Weighted clusters for the spin-1/2 XXZ model in a field on the bilayer star lattice, J = (1, 1, 1), Δ = 0.5, h = 1.2

Spins 1/2 sit on the infinite bilayer star lattice. Its 2D cell has twelve sites (A1 to A12), and A5(0,−1) is A5 shifted by (0,−1) cells. Each cell's 24 bonds form three symmetry classes:
class 1, J₁ = 1: A1–A3, A1–A12, A2–A7, A2–A9, A3–A12, A4–A5, A4–A8, A5–A8, A6–A10, A6–A11, A7–A9, A10–A11 (in a layer, making triangles)
class 2, J₂ = 1: A1–A5(0,−1), A2–A6(0,−1), A3–A4, A7–A11(−1,0), A8–A12(1,0), A9–A10 (in a layer, making dimers)
class 3, J₃ = 1: A1–A2, A3–A9, A4–A10, A5–A6, A7–A12, A8–A11 (rungs, making dimers)
H = Σ J (SˣᵢSˣⱼ + SʸᵢSʸⱼ + Δ SᶻᵢSᶻⱼ) − h Σ Sᶻᵢ counts each bond once, with Δ = 0.5, h = 1.2 and ħ = 1. Bound the ground-state energy per site, e.

Bounds are rounded outwards (lower ones down, upper ones up), and a tiny safety margin can shift even round values. Gaps and percentages come from the printed numbers.

Let t₁, t₂, t₃ be the means of ⟨SˣSˣ + SʸSʸ⟩ over each class, z₁, z₂, z₃ those of ⟨SᶻSᶻ⟩ over each class and m that of ⟨Sᶻ⟩ over the sites. Then e = t₁ + 0.5 t₂ + 0.5 t₃ + 0.5 z₁ + 0.25 z₂ + 0.25 z₃ − 1.2 m. Let each bond take the field 0.3 |J| from each end. One bond splits by its total Sᶻ, with levels −0.625, 0.375, −0.175, 0.425. Term by term, e ≥ −2 × 0.625 = −1.2500.

Any state bounds e from above. These repeat a unit along the given cell vectors, perhaps with commuting or disjoint gates on top, so that interval arithmetic can evaluate them on the infinite lattice.
optimized unit | repeated by | e ≤
twelve unentangled spins | (1,0) (0,1) | −0.5189
twelve spins with 24 commuting gates exp(−iθSᶻSᶻ), one a bond, in local axes | (1,0) (0,1) | −0.5677
one 12-site cluster | (1,0) (0,1) | −0.5676
one 12-site cluster joined by two 4-site gates | (1,0) (0,1) | −0.5849

For Anderson's cluster bound, spread one cell's total couplings, 12 for t₁, 6 for t₂, 6 for t₃, 6 for z₁, 3 for z₂, 3 for z₃ and −14.4 for m, over the matching terms in a cluster, to make an operator W. Averaged over its symmetry copies, ⟨W⟩ = 12e in the ground state, so e ≥ λ/12 for its lowest eigenvalue λ. The weights can be tuned, and other terms added with weights that cancel over equivalent places, since neither changes that average. These are six of 50 clusters tried with tuned weights, each the best trade-off of bound and simplicity in its size range, except V, picked as a weaker contrast:
I, A1 with its four neighbours and one further site: A1, A5(0,−1), A2, A6(0,−1), A3, A12
II, a square with two of its six neighbours and two further sites: A1, A2, A7, A12, A3, A9, A4, A10
III, a square with its six neighbours: A1, A2, A7, A12, A3, A9, A5(0,−1), A6(0,−1), A8(−1,0), A11(−1,0)
IV, a class-1 triangle with its six neighbours and three further sites: A1, A3, A12, A2, A7, A9, A4, A5(0,−1), A8(−1,0), A10, A6(0,−1), A11(−1,0)
V, a square with its eight neighbours: A1, A2, A6(0,−1), A5(0,−1), A3, A7, A9, A12, A4(0,−1), A8(0,−1), A10(0,−1), A11(0,−1)
VI, A1 with its four neighbours and nine further sites: A1, A5(0,−1), A2, A6(0,−1), A3, A12, A7, A9, A4(0,−1), A8(0,−1), A4, A8(−1,0), A10, A11(−1,0)

The table has certified lower bounds on e, with the number of free weights in brackets. The gap is from a row's best bound to the best trial state's energy, relative to that energy's magnitude, 0.5849.
cluster | sites | bonds by class | equal weights | tuned weights | added pair terms | added three-site terms | gap | seconds
I | 6 | 3+2+2 | −0.7011 | −0.6427 (10) | −0.6347 (12) | −0.6345 (25) | 8.5% | 0.4
II | 8 | 6+2+4 | −0.6660 | −0.6227 (8) | −0.6216 (10) | −0.6195 (27) | 5.9% | 1
III | 10 | 6+4+5 | −0.6420 | −0.6142 (8) | −0.6098 (14) | −0.6077 (61) | 3.9% | 4
IV | 12 | 6+6+6 | −0.6506 | −0.6060 (3) | none free | −0.6053 (7) | 3.5% | 4
V | 12 | 12+2+6 | −0.7057 | −0.6115 (5) | −0.6110 (7) | −0.6093 (20) | 4.2% | 8
VI | 14 | 9+6+6 | −0.6516 | −0.6055 (30) | −0.6044 (76) | not run | 3.3% | 62
On VI, tuned weights close 69% of the gap from −0.6516 and added pair terms 1.6%.

Number the sites of IV from 1 to 12. Each row's terms share its weight evenly.
for | terms | equal weight | mean in a ground state of that W | tuned weight
t₁ | 1–2, 1–3, 2–3, 4–5, 4–6, 5–6 | 12 | −0.143 | 12
t₂ | 1–8, 2–7, 3–9, 4–11, 5–12, 6–10 | 6 | −0.193 | 6
t₃ | 1–4, 2–6, 3–5 | 3 | −0.277 | 6.9
t₃ | 7–10, 8–11, 9–12 | 3 | −0.111 | −0.9
z₁ | 1–2, 1–3, 2–3, 4–5, 4–6, 5–6 | 6 | −0.048 | 6
z₂ | 1–8, 2–7, 3–9, 4–11, 5–12, 6–10 | 3 | 0.005 | 3
z₃ | 1–4, 2–6, 3–5 | 1.5 | −0.073 | 0.1
z₃ | 7–10, 8–11, 9–12 | 1.5 | 0.137 | 2.9
m | 1, 2, 3, 4, 5, 6 | −7.2 | 0.114 | −11.5
m | 7, 8, 9, 10, 11, 12 | −7.2 | 0.386 | −2.9
Equal weights let m be 0.114 on site 1 but 0.386 on the equivalent site 7. Tuning gives these two terms the weights −1.9 and −0.48, and both means become 0.190 in a mixture of the tuned W's lowest states. For total Sᶻ = 0, 1, 2, 3, 4, W's lowest levels are −6.8517, −7.1818, −7.2717, −7.2702, −6.7345, and no other sector goes below the least of them. With these rounded weights, interval Cholesky factorization proves W ≥ −7.2718, so e ≥ −0.6060.

The best lower bound is the table's entry for VI with added pair terms, whose certificate isn't printed. So −0.6044 ≤ e ≤ −0.5849, which is 0.0660 to 0.0855 below the unentangled state's −0.5189. Diagonalizing 12 sites with periods (1,0) (0,1) gives an uncertified −0.6006.
uncertified mean | optimum of cluster VI | best trial state | difference × coefficient in e
t₁ | −0.1142 | −0.1040 | 0.0102
t₂ | −0.2525 | −0.2410 | 0.0058
t₃ | −0.2499 | −0.2554 | −0.0028
z₁ | 0.0012 | 0.0060 | 0.0024
z₂ | −0.0254 | −0.0197 | 0.0014
z₃ | −0.0216 | −0.0225 | −0.0002
m | 0.1898 | 0.1877 | 0.0025
The last column adds up to 0.0193, which differs from cluster VI's gap of 0.0195 owing to rounding.

Retuning cluster IV, without added terms, at other values of h gives these bounds, beside some of its uncertified means:
h | e ≥ | m
0.45 | −0.5260 | 0.03
0.7 | −0.5396 | 0.08
0.95 | −0.5645 | 0.14
1.45 | −0.6621 | 0.24
1.7 | −0.7239 | 0.25
2.2 | −0.8767 | 0.38
Used as a trial state at another h, the original ground state has energy e + (−m)(h − 1.2), which can't be below that row's bound. Since e ≤ −0.5849, h = 1.7 gives m ≤ (−0.7239 + 0.5849)/(−0.5) ≤ 0.278 and h = 0.7 gives m ≥ (−0.5396 + 0.5849)/0.5 ≥ 0.090.